A particle in a polyiamond of 25 triangles

·· ▼A ▲B ·· ▲C ▼D ·· ··
·· ▲E ▼F ▲G ▼H ▲I ▼J ··
▲K ▼L ▲M ▼N ▲O ▼P ▲Q ▼R
▼S ·· ▼T ▲U ·· ·· ▼V ··
·· ▼W ▲X ▼Y ·· ·· ·· ··

These equilateral triangles of side 1 are joined along their common edges. Bound the lowest eigenvalue λ₁ of the continuum −∇² with hard walls. Where is the particle?

Bounds are rounded outwards (lower ones down, upper ones up), and the tabulated levels μ are rounded down. Gaps come from the printed bounds.

The area is 25√3/4, so Faber–Krahn gives λ₁ ≥ 1.678. Along the three lattice directions, chord lengths ℓ are at most (4, 4, 3) in M and N; (4, 3, 3) in G, H and L; (3, 3, 3) in E and F. Each chord costs at least π²/ℓ², |∇ψ|² is 2/3 of the three squared derivatives' sum, and no triangle, listed or not, has a smaller Σ1/ℓ² than the first, so λ₁ ≥ (2π²/3)(1/16 + 1/16 + 1/9) ≥ 1.553.

Crouzeix–Raviart functions are linear on each triangle and match only at edge midpoints. Their lowest level μ obeys μu = 16u − 4s, where s sums u over the other edges of an edge's two triangles. By Collatz–Wielandt, the largest s/u for any positive u on the 26 inner edges bounds μ from below:

edge | u | s | s/u ≤
AB | 13 | 43 | 3.308
BF | 43 | 13 + 50 + 82 = 145 | 3.373
CD | 16 | 54 | 3.375
CH | 54 | 16 + 90 + 74 = 180 | 3.334
EF | 50 | 43 + 43 + 82 = 168 | 3.360
EL | 43 | 50 + 34 + 60 = 144 | 3.349
FG | 82 | 43 + 50 + 90 + 94 = 277 | 3.379
GH | 90 | 54 + 82 + 94 + 74 = 304 | 3.378
GN | 94 | 82 + 90 + 79 + 67 = 318 | 3.383
HI | 74 | 54 + 90 + 41 + 64 = 249 | 3.365
IJ | 41 | 74 + 64 = 138 | 3.366
IP | 64 | 74 + 41 + 53 + 47 = 215 | 3.360
KL | 34 | 43 + 11 + 60 = 114 | 3.353
KS | 11 | 34 | 3.091
LM | 60 | 43 + 34 + 79 + 46 = 202 | 3.367
MN | 79 | 94 + 60 + 46 + 67 = 267 | 3.380
MT | 46 | 60 + 79 + 16 = 155 | 3.370
NO | 67 | 94 + 79 + 53 = 226 | 3.374
OP | 53 | 64 + 67 + 47 = 178 | 3.359
PQ | 47 | 64 + 53 + 20 + 20 = 157 | 3.341
QR | 20 | 47 + 20 = 67 | 3.350
QV | 20 | 47 + 20 = 67 | 3.350
TU | 16 | 46 + 6 = 52 | 3.250
UY | 6 | 16 + 3 = 19 | 3.167
WX | 1 | 3 | 3.000
XY | 3 | 6 + 1 = 7 | 2.334

So μ ≥ 16 − 4×159/47 = 116/47, from GN. Liu's bound 1/λ₁ ≤ 1/μ + (0.1893h)² allows for what such functions miss on triangles of side h. With h = 1 it gives λ₁ ≥ 2.267. From above, take a continuous piecewise linear ψ with these values on the lattice with h = 1/2, where dots lie on the wall:

     ·   ·   ·       ·   ·   ·
       ·   1   ·   ·   1   ·
         ·   5   ·   5   ·   ·   ·
       ·   9  13  13  10   4   ·
     ·   8  15  17  15   9   ·   ·   ·
   ·   4  10  12  11   9   4   1   ·
 ·   1   ·   5   ·   ·   ·   1   ·
   ·   ·   ·   1   ·       ·   ·
     ·   ·   ·   0   ·       ·
       ·   0   0   ·
         ·   ·   ·

With Σψ² = 1978 and Σψψ′ = 4576 over neighbouring pairs, λ₁ ≤ 32(5934 − 4576)/(5934 + 4576) ≤ 4.135. On finer meshes, the same two methods give:

h | edges | μ | lower | upper | gap/upper | time
1/2 | 127 | 3.0724 | 2.990 | 4.124 | 27% | 10 ms
1/4 | 554 | 3.315 | 3.290 | 3.712 | 11% | 30 ms
1/8 | 2308 | 3.4177 | 3.411 | 3.577 | 4.6% | 60 ms
1/16 | 9416 | 3.460 | 3.458 | 3.527 | 2.0% | 0.6 s (also bounding λ₂ to λ₅)

Given λ₂ ≥ 6.33 from the last mesh, Lehmann–Goerisch with 3349 quartic functions narrows this to 3.49211 ≤ λ₁ ≤ 3.49247.

From the largest down, the probabilities in the best trial state, and in brackets those of the Crouzeix–Raviart eigenvector at h = 1 (both uncertified), are G 20.4% (17.7%), N 18.5% (14.6%), H 10.2% (12.1%), M 9.0% (8.8%), F 8.4% (8.2%), I 7.3% (8.1%), P 6.4% (6.4%), O 5.9% (5.3%), L 5.9% (4.8%), E 4.4% (3.2%), C 0.8% (2.3%), T 0.7% (1.7%) and the other 13 together 2.1% (6.8%).